Anticommuting sets for a multi-spin Ising model in a transverse field on a strip of three triangles

Each site has a spin ½ with Pauli matrices X, Y, Z, and a string is a product of these. Enclose the lowest eigenvalue E₀ of
  (a) H = −4Z₁Z₂Z₃ − Z₂Z₃Z₄ − 4Z₃Z₄Z₅ − 2X₁ − 2X₂ − 2X₃ − 2X₄ − X₅
  (b) H = 2Z₁Z₂Z₃ + 2Z₂Z₃Z₄ + 2Z₃Z₄Z₅ − X₁ − X₂ − X₃ − X₄ − X₅
  (c) H = Z₁Z₂Z₃ + Z₂Z₃Z₄ + Z₃Z₄Z₅ − X₁ − 2X₂ − X₃ − 2X₄ − X₅

Bounds are rounded outwards (lower ones down, upper ones up). Percentages come from the rounded numbers as printed.

(a) Giving each term its own lowest eigenvalue, E₀ ≥ −18. These terms anticommute:
  Z₁Z₂Z₃ with X₁, X₂, X₃
  Z₂Z₃Z₄ with X₂, X₃, X₄
  Z₃Z₄Z₅ with X₃, X₄, X₅
A sum Σ aP of mutually anticommuting strings squares to Σ a², so it is at least −√(Σ a²). Splitting the terms into such groups,
  −2X₂ − 4Z₁Z₂Z₃ ≥ −√(4 + 16) = −2√5
  −2X₃ − Z₂Z₃Z₄ ≥ −√(4 + 1) = −√5
  −2X₄ − 4Z₃Z₄Z₅ ≥ −√(4 + 16) = −2√5
  −2X₁ − X₅ ≥ −3 (term by term)
and E₀ ≥ −3 − 5√5 ≥ −14.1804.

Putting a = ⟨P⟩ gives Σ⟨P⟩² ≤ 1 on any such set. These inequalities can be added with weights, even where the sets overlap. The weighted sets
  2 × {Z₁Z₂Z₃, X₁}
  2 × {Z₁Z₂Z₃, X₂}
  1 × {Z₂Z₃Z₄, X₄}
  2 × {Z₃Z₄Z₅, X₃}
  1 × {Z₃Z₄Z₅, X₄}
  1 × {Z₃Z₄Z₅, X₅}
add up to 4⟨Z₁Z₂Z₃⟩² + ⟨Z₂Z₃Z₄⟩² + 4⟨Z₃Z₄Z₅⟩² + 2⟨X₁⟩² + 2⟨X₂⟩² + 2⟨X₃⟩² + 2⟨X₄⟩² + ⟨X₅⟩² ≤ 9. By Cauchy–Schwarz, with each squared coupling divided by its coefficient in that sum,
  ⟨H⟩² ≤ 9·(16/4 + 1 + 16/4 + 4/2 + 4/2 + 4/2 + 4/2 + 1) = 162,
so E₀ ≥ −9√2 ≥ −12.7280.

For an upper bound, start from the state with X₁ = X₂ = X₃ = X₄ = X₅ = 1. With c = cos θ and s = sin θ, U = exp(iθG/2) has U†PU = cP + i·sPG if P anticommutes with G. Apply U in turn for
  G = Y₃Z₄Z₅, c₁ = 4/5, s₁ = 3/5
  G = Z₁Y₂Z₃, c₂ = 4/5, s₂ = 3/5
Only products of the fixed strings have nonzero means in the starting state, so ⟨Z₁Z₂Z₃⟩ = s₂ = 3/5, ⟨Z₂Z₃Z₄⟩ = 0, ⟨Z₃Z₄Z₅⟩ = s₁ = 3/5, ⟨X₁⟩ = ⟨X₂⟩ = c₂ = 4/5, ⟨X₃⟩ = c₁c₂ = 16/25, ⟨X₄⟩ = ⟨X₅⟩ = c₁ = 4/5. This gives ⟨H⟩ = −4·(3/5) − 4·(3/5) − 2·(4/5) − 2·(4/5) − 2·(16/25) − 2·(4/5) − 4/5 = −11.68.

Hence −12.7280 ≤ E₀ ≤ −11.68, a gap of 9.0% of the trial energy's depth below the spectrum's mean (at 0). Numerically (uncertified) E₀ ≈ −11.9157, so the lower bound has 78% of the slack. In the numerical ground state the sets have Σ⟨P⟩² ≈ 0.98, 0.94, 0.62, 0.83, 0.96, 0.97. Equality in the bound would need, among other things, ⟨Z₁Z₂Z₃⟩ ≈ 0.71, ⟨Z₂Z₃Z₄⟩ ≈ 0.71 and ⟨X₃⟩ ≈ 0.71, where that state has 0.62, 0.36 and 0.59.

(b) Term by term, E₀ ≥ −11. Grouping the terms,
  −X₃ + 2Z₁Z₂Z₃ ≥ −√(1 + 4) = −√5
  −X₄ + 2Z₂Z₃Z₄ ≥ −√(1 + 4) = −√5
  −X₅ + 2Z₃Z₄Z₅ ≥ −√(1 + 4) = −√5
  −X₁ − X₂ ≥ −2 (term by term)
and E₀ ≥ −2 − 3√5 ≥ −8.7083.

The weighted sets
  3 × {Z₁Z₂Z₃, X₁}
  2 × {Z₁Z₂Z₃, X₃}
  3 × {Z₂Z₃Z₄, X₂}
  2 × {Z₂Z₃Z₄, X₄}
  1 × {Z₃Z₄Z₅, X₃}
  1 × {Z₃Z₄Z₅, X₄}
  3 × {Z₃Z₄Z₅, X₅}
add up to 5⟨Z₁Z₂Z₃⟩² + 5⟨Z₂Z₃Z₄⟩² + 5⟨Z₃Z₄Z₅⟩² + 3⟨X₁⟩² + 3⟨X₂⟩² + 3⟨X₃⟩² + 3⟨X₄⟩² + 3⟨X₅⟩² ≤ 15. By Cauchy–Schwarz,
  ⟨H⟩² ≤ 15·(4/5 + 4/5 + 4/5 + 1/3 + 1/3 + 1/3 + 1/3 + 1/3) = 61,
so E₀ ≥ −√61 ≥ −7.8103.

For an upper bound, start from the state with X₁ = X₂ = X₃ = X₄ = X₅ = 1. Apply U in turn for
  G = Z₁Z₂Y₃, c₁ = 4/5, s₁ = −3/5
  G = Z₂Z₃Y₄, c₂ = 4/5, s₂ = −3/5
  G = Z₃Z₄Y₅, c₃ = 4/5, s₃ = −3/5
Then ⟨Z₁Z₂Z₃⟩ = s₁ = −3/5, ⟨Z₂Z₃Z₄⟩ = s₂ = −3/5, ⟨Z₃Z₄Z₅⟩ = s₃ = −3/5, ⟨X₁⟩ = c₁ = 4/5, ⟨X₂⟩ = c₁c₂ = 16/25, ⟨X₃⟩ = c₁c₂c₃ = 64/125, ⟨X₄⟩ = c₂c₃ = 16/25, ⟨X₅⟩ = c₃ = 4/5. This gives ⟨H⟩ = 2·(−3/5) + 2·(−3/5) + 2·(−3/5) − 4/5 − 16/25 − 64/125 − 16/25 − 4/5 = −6.992.

Hence −7.8103 ≤ E₀ ≤ −6.992, a gap of 12% of the trial energy's depth below the spectrum's mean (at 0). Numerically E₀ ≈ −7.2218, so the lower bound has 72% of the slack. In the ground state the sets have Σ⟨P⟩² ≈ 0.95, 0.73, 0.86, 0.86, 0.73, 0.78, 0.95. Equality in the bound would need, among other things, ⟨X₃⟩ ≈ 0.64, ⟨X₂⟩ ≈ 0.64 and ⟨X₄⟩ ≈ 0.64, where that state has 0.46, 0.51 and 0.51.

(c) Term by term, E₀ ≥ −10. Grouping the terms,
  −2X₂ + Z₁Z₂Z₃ ≥ −√(4 + 1) = −√5
  −2X₄ + Z₂Z₃Z₄ ≥ −√(4 + 1) = −√5
  −X₅ + Z₃Z₄Z₅ ≥ −√(1 + 1) = −√2
  −X₁ − X₃ ≥ −2 (term by term)
and E₀ ≥ −2 − √2 − 2√5 ≥ −7.8864.

The weighted sets
  3 × {Z₁Z₂Z₃, X₁}
  4 × {Z₁Z₂Z₃, X₂}
  2 × {Z₂Z₃Z₄, X₂}
  5 × {Z₂Z₃Z₄, X₄}
  3 × {Z₃Z₄Z₅, X₃}
  1 × {Z₃Z₄Z₅, X₄}
  3 × {Z₃Z₄Z₅, X₅}
add up to 7⟨Z₁Z₂Z₃⟩² + 7⟨Z₂Z₃Z₄⟩² + 7⟨Z₃Z₄Z₅⟩² + 3⟨X₁⟩² + 6⟨X₂⟩² + 3⟨X₃⟩² + 6⟨X₄⟩² + 3⟨X₅⟩² ≤ 21. By Cauchy–Schwarz,
  ⟨H⟩² ≤ 21·(1/7 + 1/7 + 1/7 + 1/3 + 4/6 + 1/3 + 4/6 + 1/3) = 58,
so E₀ ≥ −√58 ≥ −7.6158.

For an upper bound, start from the state with X₁ = X₂ = X₃ = X₄ = X₅ = 1. Apply U in turn for
  G = Y₁Z₂Z₃, c₁ = 24/25, s₁ = −7/25
  G = Z₃Z₄Y₅, c₂ = 24/25, s₂ = −7/25
  G = Z₂Z₃Y₄, c₃ = 40/41, s₃ = −9/41
Then ⟨Z₁Z₂Z₃⟩ = s₁ = −7/25, ⟨Z₂Z₃Z₄⟩ = c₂s₃ = −216/1025, ⟨Z₃Z₄Z₅⟩ = s₂c₃ = −56/205, ⟨X₁⟩ = c₁ = 24/25, ⟨X₂⟩ = c₁c₃ = 192/205, ⟨X₃⟩ = c₁c₂c₃ = 4608/5125, ⟨X₄⟩ = c₂c₃ = 192/205, ⟨X₅⟩ = c₂ = 24/25. This gives ⟨H⟩ = −7/25 − 216/1025 − 56/205 − 24/25 − 2·(192/205) − 4608/5125 − 2·(192/205) − 24/25 ≤ −7.3293.

Hence −7.6158 ≤ E₀ ≤ −7.3293, a gap of 3.9% of the trial energy's depth below the spectrum's mean (at 0). Numerically E₀ ≈ −7.3578, so the lower bound has 90% of the slack. In the ground state the sets have Σ⟨P⟩² ≈ 1.00, 0.96, 0.94, 0.94, 0.91, 0.96, 1.00. Equality in the bound would need, among other things, ⟨Z₂Z₃Z₄⟩ ≈ −0.39, ⟨Z₁Z₂Z₃⟩ ≈ −0.39 and ⟨Z₃Z₄Z₅⟩ ≈ −0.39, where that state has −0.22, −0.26 and −0.26.